Proving the ground-state spin of ions of spin 1/2 and 1 joined by two ligands at 100° as the hopping varies

The cluster has seven orbitals and 11 electrons, with model parameters in eV:
- ion A: orbital d₁ at ε = −4; U = 6
- ligands L and M: orbitals x and y at ε = −6; U = 4, J = 1.2
- ion B: orbitals d₁ and d₂ at ε = −8; U = 6, J = 1
Each atom has Σ εᵢnᵢ + U Σ nᵢ↑nᵢ↓, plus Kanamori's (U − 5J/2)nᵢnⱼ − 2J Sᵢ·Sⱼ + J(c†ᵢ↑c†ᵢ↓cⱼ↓cⱼ↑ + h.c.) for each pair of its orbitals. The hopping −t Σσ (c†ᵢσ cⱼσ + h.c.) has t = 0.92 for A(d₁)–L(x) and A(d₁)–M(x); t = −0.92 for B(d₁)–L(x) and B(d₁)–M(x); t = 0.77 for A(d₁)–L(y), B(d₁)–L(y), A(d₁)–M(y) and B(d₁)–M(y); t = −0.1 for A(d₁)–B(d₁).

Let H(λ) be this Hamiltonian with every hopping multiplied by λ. E(S) is the finite model's lowest energy with 11 electrons and total spin S. Which spin is lowest at each point of 1 ≤ λ ≤ 2?

Lower bounds are rounded down, intervals where the spin is proved are rounded inwards, and those that contain a crossing outwards. Percentages come from the printed intervals.

Values on a grid prove nothing in between, but each E is a minimum of functions linear in λ, and so is concave. It therefore lies above the chord through any two lower bounds, between their points, and below the straight line ⟨H(λ)⟩ of any one trial state, whose slope is that state's hopping energy per unit λ. The lower bounds below come from verified Cholesky factorizations (the numbers of multiplets are 112 for S = 1/2 and 35 for S = 3/2; 0.1 s in all), and the lines from the lowest state at each point, rounded upwards.

λ | E(1/2) ≥ | line above E(1/2) | E(3/2) ≥ | line above E(3/2)
1 | −42.8953 | −40.0388 − 2.8563λ | −42.9236 | −40.0285 − 2.895λ
1.2 | −43.4805 | −39.8945 − 2.9882λ | −43.5158 | −39.8938 − 3.0182λ
1.3 | −43.7820 | −39.8317 − 3.0385λ | −43.8200 | −39.8371 − 3.0636λ
1.39 | −44.0914 | −37.7689 − 4.5485λ | −44.0973 | −39.7911 − 3.0979λ
1.4 | −44.1369 | −37.7621 − 4.5534λ | −44.1283 | −39.7863 − 3.1013λ
2 | −46.9381 | −37.4185 − 4.7597λ | −46.0347 | −39.5682 − 3.2332λ

The lines above E(1/2) from λ = 1.4 and 2 meet at λ ≈ 1.6655356, at a height of −45.3459. The rival chord, under E(3/2), is at −44.9720 there and clears both ends too, so S = 1/2 on that whole interval. Between λ = 1.39 and 1.4, the chord under E(1/2) minus the line −39.7911 − 3.0979λ above E(3/2) goes from 0.005781 to −0.00874, which gives S = 3/2 from 1.39 up to 1.39398. Between λ = 1.4 and 1.39, the chord under E(3/2) minus the line −37.7621 − 4.5534λ above E(1/2) goes from 0.00856 to −0.005974, which gives S = 1/2 from 1.4 down to 1.39412. The points were chosen one at a time, each near the middle of a long stretch that was still open. Using every interval's chords and the lines from its two ends, they decide this much:

point added | proved | share of the range left open
1 and 2 | S = 3/2 on (1, 1.02); S = 1/2 on (1.46, 2) | 44%
1.2 | S = 3/2 on (1, 1.22); S = 1/2 on (1.44, 2) | 22%
1.3 | S = 3/2 on (1, 1.32); S = 1/2 on (1.44, 2) | 12%
1.4 | S = 3/2 on (1, 1.38); S = 1/2 on (1.395, 2) | 1.5%
1.39 | S = 3/2 on (1, 1.39398); S = 1/2 on (1.39412, 2) | 0.014%

The quartet and the doublet cross somewhere in 1.39398 ≤ λ ≤ 1.39412. At λ = 1.39 their lines' slopes are −3.0979 and −4.5485, so raising λ favours the doublet.